Free energy of the hard-core lattice gas on the square lattice with two types of bond

The infinite square lattice has a site at each integer (x,y). Sites that differ by (1,0) share a bond of type 1, and those that differ by (0,1) share a bond of type 2. Each site holds n = 0 or 1 particles. The Boltzmann weight has a factor (1 − nᵢnⱼ) for each bond of type 1, (1/8)^(nᵢnⱼ) for each bond of type 2 and (1/2)^nᵢ for each site. Bound κ = lim Z^(1/N), where Z sums these weights on a rectangle of N sites with free boundaries. The free energy per site is −kT ln κ.

Bounds are rounded outwards (lower ones down, upper ones up), and the gaps between them come from the printed numbers.

Let λₙ and μₙ be the growth factors of Z per row on an open strip and on a cylinder, with rows of n sites along y. Building Z column by column instead uses a matrix S that is symmetric, because the weights are mirror symmetric. Rayleigh's principle for S, with half of a strip as trial vector, gives κ^(n−m) ≥ λₙ/λₘ for odd m < n, and tr Sⁿ gives κⁿ ≤ μₙ for even n (Calkin–Wilf).

Each growth factor is the top eigenvalue of a transfer matrix T. Rows equivalent under spatial symmetry form one class. Entry (i, j) sums the weights of all rows of class j that can follow one of class i. Rows that are forbidden, or that nothing can follow, are left out.

Strip of 1, on 0, 1: 2T = [2 1; 2 0], so λ₁ = (1 + √3)/2 ≈ 1.3660.
Strip of 2, on 00, 01, 11: 32T = [32 32 1; 32 16 0; 32 0 0] has the characteristic factor x³ − 48x² − 544x + 512, so λ₂ ≈ 1.7916.
Cylinder of 2, joined both ways round, on 00, 01, 11: 256T = [256 256 1; 256 128 0; 256 0 0] maps (41, 32, 23) to (18711, 14592, 10496), so 14592/32 ≤ 256μ₂ ≤ 18711/41. Numerically, μ₂ ≈ 1.7821.
Strip of 3, on 000, 001, 010, 011, 101, 111: 512T = [512 512 256 32 128 1; 512 256 256 16 0 0; 512 512 0 0 128 0; 512 256 0 0 0 0; 512 0 256 0 0 0; 512 0 0 0 0 0] maps (5, 4, 4, 3, 3, 2) to (6114, 4656, 4992, 3584, 3584, 2560), so 4656/4 ≤ 512λ₃ ≤ 2560/2. Numerically, λ₃ ≈ 2.3588.
Cylinder of 3, on 000, 001, 011, 111: 4096T = [4096 6144 384 1; 4096 4096 128 0; 4096 2048 0 0; 4096 0 0 0] maps (16, 13, 10, 7) to (149255, 120064, 92160, 65536), so 92160/10 ≤ 4096μ₃ ≤ 65536/7. Numerically, μ₃ ≈ 2.2659.
Strip of 4, on 0000, 0001, 0010, 0011, 0101, 0110, 0111, 1001, 1011, 1111: 8192T = [8192 8192 8192 512 4096 256 32 2048 256 1; 8192 4096 8192 256 2048 256 16 0 0 0; 8192 8192 4096 256 2048 0 0 2048 128 0; 8192 4096 4096 256 0 0 0 0 0 0; 8192 4096 4096 0 2048 0 0 0 0 0; 8192 8192 0 0 0 0 0 2048 0 0; 8192 4096 0 0 0 0 0 0 0 0; 8192 0 8192 0 0 256 0 0 0 0; 8192 0 4096 0 0 0 0 0 0 0; 8192 0 0 0 0 0 0 0 0 0] maps (22, 17, 18, 13, 14, 14, 10, 13, 10, 7) to (564039, 433056, 453120, 326912, 352256, 346112, 249856, 331264, 253952, 180224), so 346112/14 ≤ 8192λ₄ ≤ 180224/7. Numerically, λ₄ ≈ 3.1043.
Cylinder of 4, on 0000, 0001, 0011, 0101, 0111, 1111: 65536T = [65536 131072 8192 32768 512 1; 65536 98304 4096 16384 128 0; 65536 65536 2048 0 0 0; 65536 65536 0 16384 0 0; 65536 32768 0 0 0 0; 65536 0 0 0 0 0] maps (15, 12, 9, 10, 7, 5) to (2960901, 2364288, 1787904, 1933312, 1376256, 983040), so 1933312/10 ≤ 65536μ₄ ≤ 1787904/9. Numerically, μ₄ ≈ 3.0042.

Each eigenvalue lies between a Rayleigh quotient and the largest ratio (Tv)ᵢ/vᵢ of a positive vector (Collatz–Wielandt), and what follows uses those enclosures unrounded, or the exact values. The table takes the best m, and gives the least gap so far in ln κ over the estimated entropy, Δ ≈ 0.408 per site.
n | m | κ ≥ | κ ≤ | gap/Δ | time
2 | 1 | 1.3115 | 1.3350 | 4.4% | <0.01 s
3 | 1 | 1.3140 | – | 3.9% | <0.01 s
4 | 3 | 1.31606 | 1.31654 | 0.089% | <0.01 s
5 | 3 | 1.31608 | – | 0.086% | <0.01 s
6 | 5 | 1.316104 | 1.316121 | 0.0032% | <0.01 s
7 | 5 | 1.316104 | – | 0.0032% | <0.01 s
8 | 7 | 1.31610508 | 1.31610577 | 0.00013% | <0.01 s
9 | 7 | 1.31610508 | – | 0.00013% | <0.01 s
10 | 9 | 1.316105087 | 1.316105122 | 6.5×10⁻⁶% | 0.01 s
11 | 9 | 1.316105087 | – | 6.5×10⁻⁶% | <0.01 s
12 | 11 | 1.3161050880 | 1.3161050898 | 3.4×10⁻⁷% | 0.03 s

Parity matters here: λ₃/λ₂ = 1.31653 exceeds κ and μ₃^(1/3) = 1.3135 is below κ. The trial vector may also weight the states 0, 1 along each side of the strip: (6, 5) lifts √(λ₃/λ₁) from 1.3140525 to 1.3161029, and (6, 5) lifts √(λ₅/λ₃) from 1.3160866643 to 1.3161050833. Strips and cylinders with rows along x give 1.31610508 ≤ κ ≤ 1.31610522 up to n = 10.

Altogether 0.2746766838 ≤ ln κ ≤ 0.2746766852. With all weights raised to the powers 1 ∓ 0.0001, μ₁₂ gives κ ≤ 1.3161225825 and κ ≤ 1.3160875983. As ln κ is convex in that power, chords to κ ≥ 1.3161050880 bound its slope, the mean log weight per site: −0.132926 ≤ ⟨ln w⟩ ≤ −0.132890. So the entropy has 0.407566 ≤ ln κ − ⟨ln w⟩ ≤ 0.407603.